Bounds on the width of the lowest band of a planar rotor in the potential 8 cos 2φ − 2 cos 3φ − 20 cos 6φ

A planar rotor has H = (n − g)² + V in units of its rotational constant, with V = 8 cos 2φ − 2 cos 3φ − 20 cos 6φ and n = −i d/dφ on functions of period 2π. A flux of g quanta threads its ring. Bound the width of the lowest band, Δ, which is the ground energy at g = ½ minus that at g = 0.

Bounds, including derived ones, are rounded outwards (lower ones down, upper ones up). The relative width of Δ's interval comes from the printed numbers.

Gauging g away makes ψ periodic at g = 0 and antiperiodic at g = ½. Let E₀ be the lowest periodic level, and E₊ and E₋ the lowest even and odd antiperiodic ones, so that Δ = min(E₊, E₋) − E₀. In z = cos φ, V = −640z⁶ + 960z⁴ − 8z³ − 344z² + 6z + 12. Each of these states has the sign of a known function G, so μₜ = ∫zᵗ Gψ dφ are moments of a positive measure (Handy and Bessis). Write (H − E)Gh = GR, with primes for d/dz. Then ∫GRψ = 0 for h = zᵗ is their recursion, and their Hankel minors are nonnegative.
For E₀, with G = 1 and μ₀ = 1:
  R = (z² − 1)h″ + zh′ + (−640z⁶ + 960z⁴ − 8z³ − 344z² + 6z + 12 − E)h
  −640μₜ₊₆ + 960μₜ₊₄ − 8μₜ₊₃ − 344μₜ₊₂ + 6μₜ₊₁ + [(t² + 12) − E]μₜ − t(t − 1)μₜ₋₂ = 0
  μ₆ = (12 − E + 6μ₁ − 344μ₂ − 8μ₃ + 960μ₄)/640
  μ₇ = (13μ₁ − Eμ₁ + 6μ₂ − 344μ₃ − 8μ₄ + 960μ₅)/640
  μ₈ = (32 − 3E + 18μ₁ − 1000μ₂ − 2Eμ₂ − 12μ₃ + 2192μ₄ − 16μ₅)/1280
  μ₄μ₆ − μ₅² = (12μ₄ − Eμ₄ + 6μ₁μ₄ − 344μ₂μ₄ − 8μ₃μ₄ + 960μ₄² − 640μ₅²)/640 ≥ 0
For E₊, with G = cos(φ/2) and μ₀ = 1:
  R = (z² − 1)h″ + (2z − 1)h′ + (−640z⁶ + 960z⁴ − 8z³ − 344z² + 6z + 12.25 − E)h
  −640μₜ₊₆ + 960μₜ₊₄ − 8μₜ₊₃ − 344μₜ₊₂ + 6μₜ₊₁ + [0.25(4t² + 4t + 49) − E]μₜ − tμₜ₋₁ − t(t − 1)μₜ₋₂ = 0
  μ₆ = (49 − 4E + 24μ₁ − 1376μ₂ − 32μ₃ + 3840μ₄)/2560
  μ₇ = (−4 + 57μ₁ − 4Eμ₁ + 24μ₂ − 1376μ₃ − 32μ₄ + 3840μ₅)/2560
  μ₈ = (131 − 12E + 56μ₁ − 3982μ₂ − 8Eμ₂ − 48μ₃ + 8768μ₄ − 64μ₅)/5120
  μ₄μ₆ − μ₅² = (49μ₄ − 4Eμ₄ + 24μ₁μ₄ − 1376μ₂μ₄ − 32μ₃μ₄ + 3840μ₄² − 2560μ₅²)/2560 ≥ 0
For E₋, with G = sin(φ/2) and μ₀ = 1:
  R = (z² − 1)h″ + (2z + 1)h′ + (−640z⁶ + 960z⁴ − 8z³ − 344z² + 6z + 12.25 − E)h
  −640μₜ₊₆ + 960μₜ₊₄ − 8μₜ₊₃ − 344μₜ₊₂ + 6μₜ₊₁ + [0.25(4t² + 4t + 49) − E]μₜ + tμₜ₋₁ − t(t − 1)μₜ₋₂ = 0
  μ₆ = (49 − 4E + 24μ₁ − 1376μ₂ − 32μ₃ + 3840μ₄)/2560
  μ₇ = (4 + 57μ₁ − 4Eμ₁ + 24μ₂ − 1376μ₃ − 32μ₄ + 3840μ₅)/2560
  μ₈ = (131 − 12E + 88μ₁ − 3982μ₂ − 8Eμ₂ − 48μ₃ + 8768μ₄ − 64μ₅)/5120
  μ₄μ₆ − μ₅² = (49μ₄ − 4Eμ₄ + 24μ₁μ₄ − 1376μ₂μ₄ − 32μ₃μ₄ + 3840μ₄² − 2560μ₅²)/2560 ≥ 0

An h with R > 0 contradicts this, and so excludes E. The table has the best bounds found as more moments are used, each with an exactly checked h. Diagonalization guides the search for E.

moments up to | E₀ | E₊ | E₋ | Δ | seconds
z⁶ | [−26.13, 24.27] | [−25.89, 24.52] | [−25.90, 24.75] | ≤ 50.7 | 0.1
z⁸ | [−25.01, 19.44] | [−24.16, 20.49] | [−24.37, 19.85] | ≤ 44.9 | 0.1
z¹⁰ | [−22.71, 14.96] | [−20.98, 14.13] | [−22.99, 14.45] | ≤ 36.9 | 0.1
z¹² | [−14.26, 3.97] | [−14.09, 3.15] | [−14.10, 4.35] | ≤ 17.5 | 0.2
z¹⁶ | [−12.19, −6.57] | [−11.53, −7.56] | [−12.23, −6.46] | ≤ 4.63 | 0.2
z²⁰ | [−10.04, −8.96] | [−9.82, −9.18] | [−9.89, −9.23] | ≤ 0.81 | 0.3
z²⁴ | [−9.597, −9.520] | [−9.60, −9.499] | [−9.589, −9.528] | ≤ 0.069 | 0.5
z²⁸ | [−9.565, −9.553] | [−9.5508, −9.5453] | [−9.564, −9.553] | ≤ 0.012 | 0.7
z³² | [−9.55960, −9.55877] | [−9.54819, −9.54778] | [−9.55865, −9.55825] | [0.00012, 0.00135] | 1
z⁴⁰ | [−9.5591891, −9.5591868] | [−9.54799917, −9.54799828] | [−9.5584480, −9.5584460] | [0.0007388, 0.0007431] | 2

The last interval for Δ has a width of 0.0058 times its midpoint. At g = ½ the ground state is odd about φ = 0 in this gauge, and the first excitation energy lies in [0.01044683, 0.01044972].

The same method gives Δ as the moment of inertia is scaled, with V and the unit of energy kept. The factors 2 and 3 were not tried, as diagonalization gives too small a Δ there.

factor | Δ
0.5 | [0.056675, 0.056717]
1 | [0.0007388, 0.0007431]